A lower bound from overlapping impurity models for a 12-site piece of the triangular lattice in the attractive Hubbard model

The sites, with one orbital each, lie on a triangular grid:

           1
 2   3   4   5
   6   7   8   9  10
        11      12

The 20 nearest-neighbour bonds are 2–3–4–5, 6–7–8–9–10, 1–4, 1–5, 2–6, 3–6, 3–7, 4–7, 4–8, 5–8, 5–9, 7–11, 8–11, 9–12 and 10–12. The Hamiltonian is H = −t Σ hᵢⱼ + U Σ nᵢ↑nᵢ↓, where hᵢⱼ = Σσ (c†ᵢσ cⱼσ + h.c.) hops along a bond. Here t = −1 and U = −3, so energies are in units of |t|.

We bound E₀, the lowest energy of this finite lattice model with 12 electrons, by writing H as small impurity models plus free electrons.

Bounds are rounded outwards (lower ones down, upper ones up, after a tiny safety margin that can shift even round values). Gaps and their percentages come from the printed numbers.

The one-electron levels are −2.152, −1.930, −1.637, −1.378, −1, −0.745, −0.416, 0.055, 1.166, 1.695, 2.467 and 3.875, so 12 free electrons close a shell below a gap of 0.329. The best determinant found gives −27.739 and a Lanczos vector of spin 0 over 853,776 determinants gives E₀ ≤ −28.905. The difference, 1.166, serves as the correlation energy.

Let P be the spin-summed density matrix of free electrons at a temperature τ. For τ = 1, the best of seven tried for single sites, the chemical potential is −0.21 and the occupations, each rounded from its full value, are 1.75, 1.70, 1.61, 1.52, 1.37, 1.26, 1.10, 0.87, 0.40, 0.26, 0.13 and 0.03. In P, site i is tied to just one other orbital, its bath fᵢ ∝ Σ Pᵢⱼcⱼ over j ≠ i. Since −3n↑n↓ = −1.5(n − 1)² − 1.5(n − 1), we take from H, for each site, the two-orbital piece −1.5(nᵢ − 1)² − vΣσ(c†ᵢσfᵢσ + h.c.) + a(nᵢ − 1) + b(Σσ f†ᵢσfᵢσ − 1), with fᵢ normalized. What remains has no interaction, and the lowest energies of all the parts add up to a lower bound, although the fᵢ overlap. A piece's lowest energy is taken over all electron numbers. Below, fᵢ is row i of 100P, rounded and without its smallest entries, for the first of the equivalent sites; v, a and b are tuned; and the slack is the piece's mean in the symmetry-averaged trial state less its bound.

sites | fᵢ ∝ | v | a | b | energy ≥ | slack
1 | −36c₅ − 35c₄ + 7c₈ + 6c₇ + 5c₉ + 5c₁₁ + 2c₃ + 2c₆ | 0.5 | 0.34 | 0.2 | −2.0401 | 0.068
2 | −37c₆ − 35c₃ + 6c₇ + 5c₄ + 4c₈ + 3c₁₁ − 2c₉ | 0.53 | 0.31 | 0.25 | −2.0601 | 0.087
3 | −35c₂ − 33c₆ − 31c₄ − 30c₇ + 7c₁₁ + 6c₈ + 5c₅ + 3c₉ + 2c₁ | 0.65 | 0.3 | 0.44 | −2.2700 | 0.117
4 | −35c₁ − 31c₃ − 30c₅ − 28c₇ − 25c₈ + 6c₆ + 6c₉ + 6c₁₁ + 5c₂ + 2c₁₀ + 2c₁₂ | 0.6 | 0.26 | 0.34 | −2.1724 | 0.167
5 | −36c₁ − 33c₉ − 30c₄ − 30c₈ + 9c₇ + 6c₁₁ + 5c₃ + 4c₁₀ + 4c₁₂ + 3c₆ | 0.73 | 0.28 | 0.38 | −2.3995 | 0.115
6 | −37c₂ − 33c₃ − 31c₇ + 6c₄ + 5c₈ + 3c₅ + 3c₁₁ + 2c₁ | 0.56 | 0.27 | 0.33 | −2.1026 | 0.154
7 | −35c₁₁ − 31c₆ − 30c₃ − 29c₈ − 28c₄ + 9c₅ + 6c₁ + 6c₂ + 5c₉ | 0.69 | 0.31 | 0.43 | −2.3335 | 0.133
8 | −35c₁₁ − 32c₉ − 30c₅ − 29c₇ − 25c₄ + 7c₁ + 6c₃ + 5c₆ + 4c₂ + 4c₁₀ + 4c₁₂ | 0.75 | 0.31 | 0.43 | −2.4382 | 0.124
9 | −36c₁₀ − 36c₁₂ − 33c₅ − 32c₈ + 6c₄ + 5c₁ + 5c₇ + 3c₃ + 3c₁₁ − 2c₂ | 0.68 | 0.34 | 0.48 | −2.3209 | 0.123
10, 12 | −40c₁₂ − 36c₉ + 4c₅ + 4c₈ + 2c₄ | 0.58 | 0.28 | 0.31 | −2.1325 | 0.074
11 | −35c₇ − 35c₈ + 7c₃ + 6c₄ + 6c₅ + 5c₁ + 3c₂ + 3c₆ + 3c₉ | 0.48 | 0.32 | 0.18 | −2.0001 | 0.063

The 12 pieces add up to at least −26.4024. H's one-body matrix less theirs has eigenvalues e = −1.491, −1.304, −1.034, −0.891, −0.593, −0.592, −0.591, −0.588, −0.535, −0.476, −0.345 and 0.760, and the remainder is Σ e(n − 1) over those orbitals. With 12 electrons Σ e(n − 1) is at least −4.130, so E₀ ≥ −4.13 − 26.4024 = −30.5324. The 12 pieces' slacks add up to 1.299, which is 80% of the 1.6274 between this and the upper bound. The pieces take so much hopping that the gap at the Fermi level shrinks from 0.329 to almost nothing in the remainder.

With P unrounded, τ sets how far the baths reach. A piece can also be a bond with its baths (orthogonalized to it and each other), any one-body terms and tuned shares of U. Each bound is found and verified in about 0.3 s for sites and 2.1 s for bonds, and gaps are shares of the correlation energy.

τ | neighbours' share of Σ Pᵢⱼ², i ≠ j | E₀ ≥ from 12 sites | gap | E₀ ≥ from 20 bonds | gap
0.1 | 81% | −31.639 | 234% | −29.825 | 79%
0.2 | 84% | −31.303 | 206% | −29.757 | 73%
0.3 | 87% | −31.025 | 182% | −29.742 | 72%
0.5 | 91% | −30.701 | 154% | −29.735 | 71%
0.7 | 94% | −30.537 | 140% | −29.726 | 70%
1 | 97% | −30.510 | 138% | −29.711 | 69%
2 | 99.5% | −30.566 | 142% | −29.751 | 73%

Without baths, the bounds and gaps are −35.685 (581%) for sites, −34.008 (438%) for bonds and −31.905 (257%) for triples. At best, −29.711 ≤ E₀ ≤ −28.905. At other U, the best of those temperatures give:

U | best determinant | E₀ ≤ | τ | E₀ ≥ from sites | gap | τ | E₀ ≥ from bonds | gap
−0.5 | −19.2666 | −19.3097 | 0.1 | −19.4859 | 409% | 0.1 | −19.3721 | 145%
−1 | −20.874 | −21.038 | 0.2 | −21.574 | 327% | 0.1 | −21.205 | 102%
−2 | −24.207 | −24.788 | 0.7 | −25.930 | 197% | 0.1 | −25.294 | 87%
−4 | −31.604 | −33.357 | 1 | −35.322 | 112% | 2 | −34.306 | 54%
−8 | −51.729 | −53.611 | 2 | −55.969 | 125% | 2 | −54.615 | 53%